Temple's bound with a proved gap for a 12-site piece of the triangular lattice in the Hubbard model

The sites, with one orbital each, lie on a triangular grid:

   1   2       3
 4   5   6   7   8
       9  10  11
        12

The 21 nearest-neighbour bonds are 1–2, 4–5–6–7–8, 9–10–11, 1–4, 1–5, 2–5, 2–6, 3–7, 3–8, 5–9, 6–9, 6–10, 7–10, 7–11, 8–11, 9–12 and 10–12. The Hamiltonian is H = −t Σ hᵢⱼ + U Σ nᵢ↑nᵢ↓, where hᵢⱼ = Σσ (c†ᵢσ cⱼσ + h.c.) hops along a bond. Here t = 1 and U = 3, so energies are in units of t.

With six electrons and total spin 0, this finite lattice model has 15,730 multiplets, with energies E₀ ≤ E₁ ≤ …. We bound E₀ from both sides, using only products of the Hamiltonian with vectors.

Bounds are rounded outwards: lower ones (including Temple's ρ) down, and upper ones (the mean energies) up. Differences and percentages come from the printed numbers.

Temple's inequality says that a state with mean energy m and variance σ² gives E₀ ≥ m − σ²/(ρ − m), provided that m < ρ ≤ E₁. It follows from ⟨(H − E₀)(H − ρ)⟩ ≥ 0. A Ritz value for E₁ is an upper bound, so it can't serve as ρ. But the repulsion is positive, so no level Eⱼ falls as U grows, and at U = 0 all are known. The one-electron levels are −3.9205, −2.7770, −1.7936, −0.5517, −0.2231, 0.2533, 0.5111, 1.2487, 1.4404, 1.6616, 2 and 2.1510. Listing their occupations from the lowest up, the free singlets begin:

level | occupations | energy
E₀ | 222 | −16.9822
E₁ | 2211 | −15.7403
E₂ | 22101 | −15.4117
E₃ | 221001 | −14.9353
E₄ | 2121 | −14.7569
E₅ | 2210001 | −14.6775
E₆ | 2202 | −14.4984
E₇ | 21201 | −14.4283
E₈ | 22011 | −14.1698

The free E₁ gives ρ = −15.741, but at U = 3 the best trial state has m = −15.191754, which is above it. So start from E₈ ≥ −14.170 and raise U in steps, with the start and the steps planned from the numerical low spectrum up to the final U. Eⱼ ≥ x means that at most j levels lie below x, so finding i of them in a window under x leaves at most j − i below the window, there and at all larger U. Residuals verify each value to 10⁻⁴ (0.5 s in all, without the planning).

U | known | eigenvalues found below that | conclusion
0.3 | E₈ ≥ −14.170 | −14.1897, −14.2496, −14.4155, −14.5268, −14.6960 | E₃ ≥ −14.697
0.9 | E₃ ≥ −14.697 | −14.7303 | E₂ ≥ −14.731
1.45 | E₂ ≥ −14.731 | −14.7368 | E₁ ≥ −14.737

So ρ = −14.737 is valid at U = 3, whereas such a chain from E₆ or E₇ is estimated to end near −14.86 or −14.92. The trial states are Lanczos vectors grown from the free ground singlet, which has Σ⟨nᵢ↑nᵢ↓⟩ = 0.0762 + 0.0396 + 0.0372 + 0.0273 + 0.0995 + 0.0461 + 2×0.1006 + 0.0882 + 0.0923 + 0.0359 + 0.0451 = 0.7886, and so m ≈ −16.9822 + 3×0.7886. The tridiagonal matrix begins with −14.62, −5.68, −1.09, −1.13, 3.44 on its diagonal and 2.20, 3.37, 6.37, 6.89 beside it. Lehmann's bound is Temple's for the vector of the same Krylov space that makes it highest. Widths are shares of the 0.576 that m gains in all.

Lanczos steps | m ≥ E₀ | σ² | ρ − m | Temple | width | Lehmann | width
0 | −14.616 | 4.83 | −0.121 | no bound | – | no bound | –
1 | −15.127 | 0.582 | 0.390 | −16.62 | 259% | −16.49 | 237%
2 | −15.172 | 0.139 | 0.435 | −15.50 | 57% | −15.43 | 45%
3 | −15.185 | 0.0547 | 0.448 | −15.31 | 22% | −15.266 | 14%
4 | −15.189 | 0.0202 | 0.452 | −15.234 | 7.8% | −15.218 | 5.0%
6 | −15.1913 | 0.00237 | 0.4543 | −15.1966 | 0.92% | −15.1947 | 0.59%
8 | −15.19166 | 0.000490 | 0.45466 | −15.1928 | 0.20% | −15.19225 | 0.10%
10 | −15.191729 | 0.000120 | 0.454729 | −15.19200 | 0.047% | −15.19186 | 0.023%
12 | −15.1917485 | 0.0000353 | 0.4547485 | −15.191827 | 0.014% | −15.191783 | 0.0060%
15 | −15.191754 | 0.0000033 | 0.454754 | −15.191762 | 0.0014% | −15.191758 | 0.00069%

Taking E₀ ≈ −15.191754, after two steps the upper bound is off by 0.020 and Temple's by 0.31. The inequality allows the admixed states to sit at ρ, 0.455 above E₀, while their typical excitation energy σ²/(m − E₀) is 0.139/0.020 ≈ 7.0. The numerical E₁ ≈ −13.958 in place of ρ would narrow Temple's last bracket by a factor of 2.71. Temple's last bound is −15.191762, and Lehmann's best gives −15.191758 ≤ E₀ ≤ −15.191754. This singlet is nondegenerate, with the next at least 0.454754 higher.